Order of two Bloch levels at k = (1/2, 0, −1/2) in a monoclinic lattice with space group P2₁

A particle in the infinite continuum has H = −∇² + V, with

V = −0.1 C₁ + 0.3 C₂ − 0.2 C₃ − 0.2 C₄
C₁ = cos x
C₂ = sin x sin y
C₃ = sin x cos y
C₄ = sin y sin z

The coordinates are the phases bᵢ·r of the cell's reciprocal basis, so ∇² = ∂x² + 0.5∂x∂z + 0.75∂y² + 2∂z², with energies in units of ħ²b₁²/2m. Reciprocal vectors G = (h, j, l) have integer entries, and |G|² = h² + 0.5hl + 0.75j² + 2l².

At Bloch vector k = (1/2, 0, −1/2), sector A is odd under (x, y, z) → (−x, y + π, −z). Sector B is even under (−x, y + π, −z). Bound their lowest levels, E_A and E_B, and Δ = E_B − E_A.

Bounds are rounded outwards (lower ones down, upper ones up), and each term in a sum's upper bound is rounded up. Percentages and bounds on Δ come from the printed numbers.

Term by term V ≥ −(0.1×1 + 0.3×1 + 0.2×1 + 0.2×1) = −0.8, and subdividing the cell proves V ≥ v = −0.553.

Sector A has symmetrized waves of kinetic energy 0.625, 0.875, 1.375, …, of which eight are needed.

function | kinetic energy t | mean square
f₁ = sin(x/2 − z/2) | 0.625 | 1/2
f₂ = sin(x/2 + z/2) | 0.875 | 1/2
f₃ = cos(x/2 + z/2) cos y | 1.625 | 1/4
f₄ = cos(x/2 + z/2) sin y | 1.625 | 1/4
f₅ = sin(3x/2 − z/2) | 2.375 | 1/2
f₆ = cos(3x/2 − z/2) cos y | 3.125 | 1/4
f₇ = cos(3x/2 − z/2) sin y | 3.125 | 1/4
f₈ = cos(x/2 − 3z/2) sin y | 5.125 | 1/4

C₁f₁ = −(1/2) f₂ + (1/2) f₅
C₂f₁ = (1/2) f₄ − (1/2) f₇
C₃f₁ = (1/2) f₃ − (1/2) f₆
C₄f₁ = −(1/2) f₄ + (1/2) f₈
Vf₁ = 0.05 f₂ − 0.1 f₃ + 0.25 f₄ − 0.05 f₅ + 0.1 f₆ − 0.15 f₇ − 0.1 f₈

So f₁ has energy θ = 0.625, and squared couplings (after normalization) w₂ = 0.05² = 0.0025, w₃ = 0.1²/2 = 0.005, w₄ = 0.25²/2 = 0.03125, w₅ = 0.05² = 0.0025, w₆ = 0.1²/2 = 0.005, w₇ = 0.15²/2 = 0.01125 and w₈ = 0.1²/2 = 0.005. W = V − v is nonnegative with mean 0.553 in f₁, so Cauchy–Schwarz gives W ≥ |Wf₁⟩⟨Wf₁|/⟨f₁, Wf₁⟩ (Aronszajn). This rank-one term lifts the lowest level of −∇² + v from 0.072 to at least E, for any E between that and the next level, 0.322, at which Σ w/(t + v − E) ≤ 0.553²/(E − 0.072) − 0.553. At E = 0.31 the left side is 0.0025/0.012 + 0.03625/0.762 + 0.0025/1.512 + 0.01625/2.262 + 0.005/4.262 ≤ 0.209 + 0.048 + 0.002 + 0.008 + 0.002 = 0.269 and the right is at least 0.731, so E_A ≥ 0.31. V averages 0 in f₄, so f₁ + u f₄ has energy (0.625 + 0.25 u + 0.8125 u²)/(1 + 0.5 u²), and u = −0.24 gives E_A ≤ 0.60.

Sector B starts at t = 0.625, 0.875, 1.375, …, of which eight are needed.

function | t | mean square
g₁ = cos(x/2 − z/2) | 0.625 | 1/2
g₂ = cos(x/2 + z/2) | 0.875 | 1/2
g₃ = sin(x/2 + z/2) sin y | 1.625 | 1/4
g₄ = sin(x/2 + z/2) cos y | 1.625 | 1/4
g₅ = cos(3x/2 − z/2) | 2.375 | 1/2
g₆ = sin(3x/2 − z/2) sin y | 3.125 | 1/4
g₇ = sin(3x/2 − z/2) cos y | 3.125 | 1/4
g₈ = sin(x/2 − 3z/2) sin y | 5.125 | 1/4

C₁g₁ = (1/2) g₂ + (1/2) g₅
C₂g₁ = (1/2) g₃ + (1/2) g₆
C₃g₁ = (1/2) g₄ + (1/2) g₇
C₄g₁ = (1/2) g₃ − (1/2) g₈
Vg₁ = −0.05 g₂ + 0.05 g₃ − 0.1 g₄ − 0.05 g₅ + 0.15 g₆ − 0.1 g₇ + 0.1 g₈

Here θ = 0.625, and w₂ = 0.05² = 0.0025, w₃ = 0.05²/2 = 0.00125, w₄ = 0.1²/2 = 0.005, w₅ = 0.05² = 0.0025, w₆ = 0.15²/2 = 0.01125, w₇ = 0.1²/2 = 0.005 and w₈ = 0.1²/2 = 0.005. Now W has mean 0.553, and E = 0.31 lies between 0.072 and 0.322. The sum is 0.0025/0.012 + 0.00625/0.762 + 0.0025/1.512 + 0.01625/2.262 + 0.005/4.262 ≤ 0.209 + 0.009 + 0.002 + 0.008 + 0.002 = 0.230, against 0.553²/0.238 − 0.553 ≥ 0.731, so E_B ≥ 0.31. V averages 0 in g₂, so g₁ + u g₂ has energy (0.625 − 0.1 u + 0.875 u²)/(1 + u²), and u = 0.19 gives E_B ≤ 0.62.

So far −0.29 ≤ Δ ≤ 0.31, which leaves the order open. Now let P project on a sector's n functions of least kinetic energy, listed above or not. Ritz's upper bound ignores the rest. Schur's lower bound keeps the couplings to them, but lowers V to −0.553 among them. Aronszajn's lowers W = V + 0.553 ≥ 0 to WP(PWP)⁻¹PW, and also bounds the second level, which Temple's inequality needs.

sector | n | Ritz (upper) | Schur | Aronszajn | Temple | (upper − best lower)/splitting | time
A | 1 | 0.63 | 0.31 | 0.31 | no bound | 1206% | 4 ms
A | 4 | 0.616 | 0.538 | 0.547 | 0.375 | 260% | 4 ms
A | 10 | 0.5743 | 0.5722 | 0.5722 | 0.5491 | 7.9% | 5 ms
A | 22 | 0.57260 | 0.57245 | 0.57245 | 0.57010 | 0.57% | 6 ms
A | 49 | 0.5724712 | 0.5724682 | 0.5724682 | 0.5723858 | 0.011% | 7 ms
A | 108 | 0.57246840 | 0.57246839 | 0.57246839 | 0.57246829 | 3.8×10⁻⁵% | 22 ms
B | 1 | 0.63 | 0.31 | 0.31 | no bound | 1206% | 5 ms
B | 4 | 0.614 | 0.590 | 0.591 | 0.462 | 87% | 5 ms
B | 10 | 0.6005 | 0.5988 | 0.5988 | 0.5716 | 6.4% | 5 ms
B | 22 | 0.599085 | 0.598995 | 0.598997 | 0.596971 | 0.33% | 6 ms
B | 49 | 0.5990073 | 0.5990043 | 0.5990043 | 0.5988929 | 0.011% | 10 ms
B | 108 | 0.59900453 | 0.59900452 | 0.59900452 | 0.59900435 | 3.8×10⁻⁵% | 23 ms

Hence 0.02653612 ≤ Δ ≤ 0.02653614, and A is lower. Among all the levels at this k (uncertified), E_A is band 1 and E_B is band 2.

First-order perturbation theory gives Δ = 0, missing the splitting. Second order gives 0.625 − 0.0025/0.25 − 0.03625/1 − 0.0025/1.75 − 0.01625/2.5 − 0.005/4.5 ≈ 0.56971 for A, which is provably too low, by about 10% of |Δ|. For B it gives 0.625 − 0.0025/0.25 − 0.00625/1 − 0.0025/1.75 − 0.01625/2.5 − 0.005/4.5 ≈ 0.59971, which is provably too high, by about 2.7% of |Δ|.

Against E_A ≈ 0.572468, at n = 10 the Ritz value, 0.574223, is 0.001755 too high and the Schur bound, 0.572223, is 0.000245 too low. The omitted part of the state has mean kinetic energy 4.6 and mean potential −0.08 (uncertified), where the bound assumes −0.553. Giving every omitted function the least of their kinetic energies, 3.625, makes the Schur bound 0.571327, which multiplies its error by 4.7. Using the floor −0.8 instead makes the Schur bound 0.572067, which multiplies its error by 1.6.